Casimir bounds for Fe₇ as a sulfide-bridged trigonal prism with one end capped

Sites 1, 5, 6, 7 are Fe²⁺ (s = 2); sites 2, 3, 4 are Fe³⁺ (s = 5/2). H = Σ J Sᵢ·Sⱼ over 12 bonds (model values, cm⁻¹):
J = 200 on 2–3, 2–4, 3–4
J = 150 on 1–2, 1–3, 1–4, 2–5, 3–6, 4–7
J = 100 on 5–6, 5–7, 6–7
Bound E₀, the lowest of its 135,000 energies, by splitting H into solvable pieces.

Bounds are rounded outwards (lower ones down, upper ones up). Gaps, the slack and its shares come from the printed numbers.

If H is a sum of pieces, E₀ is at least the sum of their lowest eigenvalues. S(A) sums the spins on the sites A, so S(A)² = Σ s(s+1) + 2Σ Sᵢ·Sⱼ. Two such spins of sizes a and b, coupled to c (written a ⊗ b → c), have S(A)·S(B) = [c(c+1) − a(a+1) − b(b+1)]/2. Images are under the 6 symmetries generated by (3 4)(6 7) and (2 3)(5 6).

Minimizing each bond, E₀ ≥ −6×150×2×(5/2 + 1) − 3×200×(5/2)×(5/2 + 1) − 3×100×2×(2 + 1) = −13350. That would need S₂·S(1,3,4,5) = −2×7 − 2×8.75 = −31.5, below its minimum −25.

A star is a site with some of its neighbours. A linear program shares the couplings among stars:
  100 S₂·S(1,3,4,5) ≥ −100×(5/2)×(9 + 1) = −2500; likewise S₃·S(1,2,4,6) and S₄·S(1,2,3,7)
  50 S₁·S(2,3,4) ≥ −50×2×(15/2 + 1) = −850
  50 S₅·S(2,6,7) ≥ −50×2×(13/2 + 1) = −750; likewise S₆·S(3,5,7) and S₇·S(4,5,6)
Pairs in several pieces get their full J: 100 + 50 = 150 on 1–2, 2–5; 2×100 = 200 on 2–3; 2×50 = 100 on 5–6 (and pairs equivalent by symmetry). So E₀ ≥ −3×2500 − 850 − 3×750 = −10600. No weights do better: ⟨Sᵢ·Sⱼ⟩ = −17/3 on 1–2, 1–3, 1–4; −6.25 on 2–3, 2–4, 3–4; −41/6 on 2–5, 3–6, 4–7; −49/12 on 5–6, 5–7, 6–7 obeys all such inequalities at this energy. But it makes S(1,2,3,4)² = 32.25 + 2×(−3×17/3 − 3×6.25) = −39.25, below its minimum 0.75.

Adding triangles and tetrahedra:
  75 S(1,2,3,4)² ≥ 75×(1/2)×(3/2) = 56.25
  25 S(2,3,4)² ≥ 25×(1/2)×(3/2) = 18.75
  50 S(5,6,7)² ≥ 0
  150 S₂·S₅ ≥ −150×2×(5/2 + 1) = −1050; likewise S₃·S₆ and S₄·S₇
Pairs in several pieces get their full J: 150 + 50 = 200 on 2–3 (and pairs equivalent by symmetry). Subtract the squares' s(s+1) terms, 225×6 + 300×8.75 = 3975. So E₀ ≥ 56.25 + 18.75 − 3×1050 − 3975 = −7050. Bicliques such as S(1,2)·S(3,4) gain nothing.

S(A)², S(B)² and S(A)·S(B) commute, so mixed pieces are solvable too, bonded or not:
  66 S₂·S(1,3,4,5) + 14 S(1,3,4,5)² is least at 5/2 ⊗ 5 → 5/2: 66×(−15) + 14×30 = −570 [3 images]
  −6 S₅·S(3,4,6,7) + 6 S(3,4,6,7)² is least at 2 ⊗ 1 → 3: −6×2 + 6×2 = 0 [3 images]
  −28 S₅·S(1,3,4) + 7 S(1,3,4)² is least at 2 ⊗ 4 → 6: −28×8 + 7×20 = −84 [3 images]
  42 S₅·S(2,6,7) + 8 S(2,6,7)² is least at 2 ⊗ 9/2 → 5/2: 42×(−11) + 8×24.75 = −264 [3 images]
  −22 S₅·S(3,4) + 7 S(3,4)² is least at 2 ⊗ 3 → 5: −22×6 + 7×12 = −48 [3 images]
  18 S₂·S₅ ≥ −18×2×(5/2 + 1) = −126; likewise S₃·S₆ and S₄·S₇
Pairs in several pieces get their full J: 66 + 2×28 + 2×14 = 150 on 1–2; 28 − 28 = 0 on 1–5; 2×66 + 28 + 2×14 + 12 = 200 on 2–3; 66 + 42 + 18 + 2×12 = 150 on 2–5; 28 + 16 + 12 − 6 − 22 − 28 = 0 on 2–6; 2×42 + 16 + 12 − 2×6 = 100 on 5–6 (and pairs equivalent by symmetry). Subtract the squares' s(s+1) terms, 228×8.75 + 189×6 = 3129. So E₀ ≥ −3×570 − 3×84 − 3×264 − 3×48 − 3×126 − 3129 = −6405.

Any state's mean energy bounds E₀ from above. A collinear state with 3, 4, 5 down frustrates 1–2, 3–4, 6–7 and gives −2×1250 − 5×750 − 2×400 + 400 + 750 + 1250 = −4650. In a coupled state Sᵢ acts as gᵢS(A) (projection theorem), with g = 1 at first. Joining A to B adds the energy K times the product S(A)·S(B), where K = Σ J gᵢgⱼ over the bonds between them:
  Align S(1,7) to 4: g = 1/2.
  Align S(2,6) to 9/2: g = 4/9 for s = 2 and 5/9 for s = 5/2.
  Align S(3,5) to 9/2: g = 4/9 for s = 2 and 5/9 for s = 5/2.
  S(2,6) with S(3,5), 9/2 ⊗ 9/2 → 0: product (0 − 24.75 − 24.75)/2 = −24.75, K = 200×(5/9)×(5/9) + 2×150×(4/9)×(5/9) + 100×(4/9)×(4/9) = 1400/9, energy −3850.
  S(1,7) with S₄, 4 ⊗ 5/2 → 3/2: product (3.75 − 20 − 8.75)/2 = −12.5, K = 2×150×(1/2) = 150, energy −1875.
So E₀ ≤ −3850 − 1875 = −5725, with S = 3/2 carried by S(1,4,7).

method | certified E₀ | relative gap to −6054.3
12 bonds | ≥ −13350.0 | 121%
+ 49 stars | ≥ −10600.0 | 75%
+ 6 triangles and tetrahedra | ≥ −7050.0 | 16%
+ 6 bicliques | ≥ −7050.0 | 16%
18 pieces as above | ≥ −6405.0 | 5.8%
best mixed pieces found (<0.1 s) | ≥ −6400.5 | 5.7%
SDP, ⟨O†O⟩ ≥ 0 for O linear in the spins (6 moments, <0.1 s) | ≥ −7084.2 | 17%
SDP, O quadratic (56 moments, <0.1 s) | ≥ −6180.1 | 2.1%
collinear | ≤ −4650.0 | 23%
coupled | ≤ −5725.0 | 5.4%
matrix-product state (80 multiplets kept, S = 3/2, 2 s) | ≤ −6054.3 | 0

Uncertified ⟨Sᵢ·Sⱼ⟩, averaged over images, in the matrix-product state (coupled state in brackets): −1.25 (−2.08) on 1–2, −3.39 (−2.55) on 2–3, −6.18 (−6.16) on 2–5, −2.26 (−1.63) on 5–6. The last split's slack, −6054.3 + 6405 = 350.7, divides among its pieces by how far their means in that state (from unrounded correlations) exceed their minima:
piece | mean | minimum | share with images
66 S₂·S(1,3,4,5) + 14 S(1,3,4,5)² | −540 | −570 | 26%
−22 S₅·S(3,4) + 7 S(3,4)² | −27.3 | −48 | 18%
42 S₅·S(2,6,7) + 8 S(2,6,7)² | −245.2 | −264 | 16%
−28 S₅·S(1,3,4) + 7 S(1,3,4)² | −67 | −84 | 15%
−6 S₅·S(3,4,6,7) + 6 S(3,4,6,7)² | 16 | 0 | 14%
18 S₂·S₅ | −111.3 | −126 | 13%
Rounding makes the shares total 102%.